A particle in a polyomino of 18 squares

· · A B · ·
C D E F G H
· I J K · ·
L M N O · ·
P Q R · · ·

A to R are unit squares. Bound the lowest eigenvalue λ of the continuum −∇² in the lettered region, with ψ = 0 on its walls. Then bound the probabilities of some well-occupied squares.

Bounds, including those on probabilities, are rounded outwards (lower ones down, upper ones up). Gaps and the probabilities' ranges come from the printed bounds.

Enlarging the region lowers λ, so the enclosing 6×5 box gives λ ≥ π²(1/36 + 1/25) ≥ 0.6689. Rounding it into a disc of the same area 18 also lowers it (Faber–Krahn), so λ ≥ 2.4048²π/18 ≥ 1.009. Along a wall-to-wall chord of length ℓ, the kinetic energy is at least π²/ℓ² per unit probability. Summed over the axis-parallel chords through a point, 1/ℓ² is 1/36 + 1/25 = 61/900 in E; 1/36 + 1/16 = 13/144 in D and F; 1/25 + 1/16 = 41/400 in N; 1/16 + 1/16 = 1/8 in M and O; 1/25 + 1/9 = 34/225 in J and R; 1/16 + 1/9 = 25/144 in I, K and Q; and no less in A, B, C, G, H, L and P. So λ ≥ 61π²/900 ≥ 0.6689.

The inscribed 3×3 rectangle DEFIJKMNO gives λ ≤ 2π²/9 ≤ 2.194. A better trial state mixes the normalized ground states of four rectangles, each extended by zero: u₁ on DEFIJKMNO (3×3, level 2.194), u₂ on ABEFJKNO (2×4, level 3.085), u₃ on DEIJMNQR (2×4, level 3.085) and u₄ on LMNPQR (3×2, level 3.565). Where they overlap, (∫uᵢuⱼ, ∫∇uᵢ·∇uⱼ) is (0.722, 1.24) for u₁u₂ and u₁u₃; (0.113, −0.384) for u₁u₄; (0.240, −0.533) for u₂u₃; (0.0231, −0.170) for u₂u₄; (0.486, 0.834) for u₃u₄. These are rounded to the safe side, and ψ = 10u₁ + 6u₂ + 5u₃ + 4u₄ has ∫ψ² ≥ 379.8288 and ∫|∇ψ|² ≤ 699.925, so λ ≤ 1.843.

Hersch's method gives each shared edge its own number p, and adds p∫ψ² over that edge to the energy on one side and −p∫ψ² on the other, which changes nothing in total. Each square then separates into intervals with these Robin coefficients at their ends (∞ at walls), and λ is at least the lowest square's level. The table gives each interval's two coefficients and its ground state, with rounded constants and coordinates measured within the square, and adds up the exact levels, each rounded down.

square | x ends: ground state | y ends: ground state | level ≥
A | (∞, 0.24): sin(1.71x) | (−1.43, ∞): sinh(1.19(1−y)) | 2.924 − 1.407 = 1.517
B | (−0.24, ∞): sin(1.40(1−x)) | (−1.14, ∞): sinh(0.657(1−y)) | 1.963 − 0.432 = 1.531
C | (∞, −2.9): sinh(2.88x) | (∞, ∞): sin(πy) | −8.306 + 9.869 = 1.563
D | (2.9, −0.92): sinh(0.647x + 0.23) | (−0.25, ∞): sin(1.39(1−y)) | −0.419 + 1.941 = 1.522
E | (0.92, 0.39): cos(1.06x − 0.71) | (−0.37, 1.43): sin(0.624(1−y) + 0.41) | 1.132 + 0.389 = 1.521
F | (−0.39, 2.89): sin(0.855(1−x) + 0.29) | (−0.02, 1.14): cos(0.887y + 0.023) | 0.731 + 0.786 = 1.517
G | (−2.89, 2.9): sinh(2.89(1−x) + 3.2) | (∞, ∞): sin(πy) | −8.352 + 9.869 = 1.517
H | (−2.9, ∞): sinh(2.88(1−x)) | (∞, ∞): sin(πy) | −8.306 + 9.869 = 1.563
I | (∞, −0.42): sin(1.25x) | (−0.22, 0.25): sinh(0.157(1−y) + 0.74) | 1.551 − 0.025 = 1.526
J | (0.42, 0.57): cos(0.954x − 0.41) | (0.27, 0.37): cos(0.778y − 0.33) | 0.909 + 0.605 = 1.514
K | (−0.57, ∞): sin(1.09(1−x)) | (0.35, 0.02): cos(0.579y − 0.54) | 1.184 + 0.334 = 1.518
L | (∞, −1.61): sinh(1.44x) | (0.64, ∞): sin(1.90(1−y)) | −2.069 + 3.595 = 1.526
M | (1.61, −0.2): sin(0.853x + 0.49) | (0.68, 0.22): cos(0.893y − 0.65) | 0.727 + 0.796 = 1.523
N | (0.2, 1.06): cos(1.01x − 0.20) | (1.3, −0.27): sin(0.708y + 0.50) | 1.014 + 0.500 = 1.514
O | (−1.06, ∞): sinh(0.427(1−x)) | (∞, −0.35): sin(1.31y) | −0.183 + 1.715 = 1.532
P | (∞, −0.82): sin(0.722x) | (∞, −0.64): sin(1.00y) | 0.520 + 1.005 = 1.525
Q | (0.82, −0.01): cos(0.791x − 0.80) | (∞, −0.68): sin(0.949y) | 0.625 + 0.900 = 1.525
R | (0.01, ∞): sin(1.58(1−x)) | (∞, −1.3): sinh(0.978y) | 2.487 − 0.956 = 1.531

Hence λ ≥ 1.514, set by J and N. Subdividing tightens this. Each row below uses the optimal p on its grid for the lower bound, and Rayleigh–Ritz with piecewise biquadratic functions for the upper one. Graded parts grow as 1:3:5:… from both ends.

parts per side | numbers p | functions | lower | upper | gap/upper | time
1 | 24 | 49 | 1.520 | 1.663 | 8.6% | 8 ms
2 equal | 120 | 241 | 1.572 | 1.648 | 4.6% | 30 ms
4 equal | 528 | 1057 | 1.606 | 1.642 | 2.2% | 50 ms
8 equal | 2208 | 4417 | 1.624 | 1.640 | 0.98% | 0.2 s
8 graded | 2208 | 4417 | 1.6299 | 1.6381 | 0.50% | 0.2 s
16 graded | 9024 | 18049 | 1.6355 | 1.6379 | 0.15% | 1.0 s

The certificate's 1.514 closes 80% of the gap between Faber–Krahn's 1.009 and the upper bound 1.6379.

Add a potential ±v where the ground state has probability P. As a trial state it gives λ(±v) ≤ λ ± vP, so with λ ≤ 1.6379, Hersch's lower bounds on λ(+v) and λ(−v) confine P.

place | v | λ(+v) ≥ | λ(−v) ≥ | proved range of P | best trial state
J | 0.5 | 1.7564 | 1.4996 | 23.7% to 27.7% | 25.7%
N | 0.5 | 1.7027 | 1.5535 | 12.9% to 16.9% | 14.9%
E | 0.5 | 1.6914 | 1.5645 | 10.7% to 14.7% | 12.6%
M | 0.5 | 1.6785 | 1.5785 | 8.1% to 11.9% | 9.9%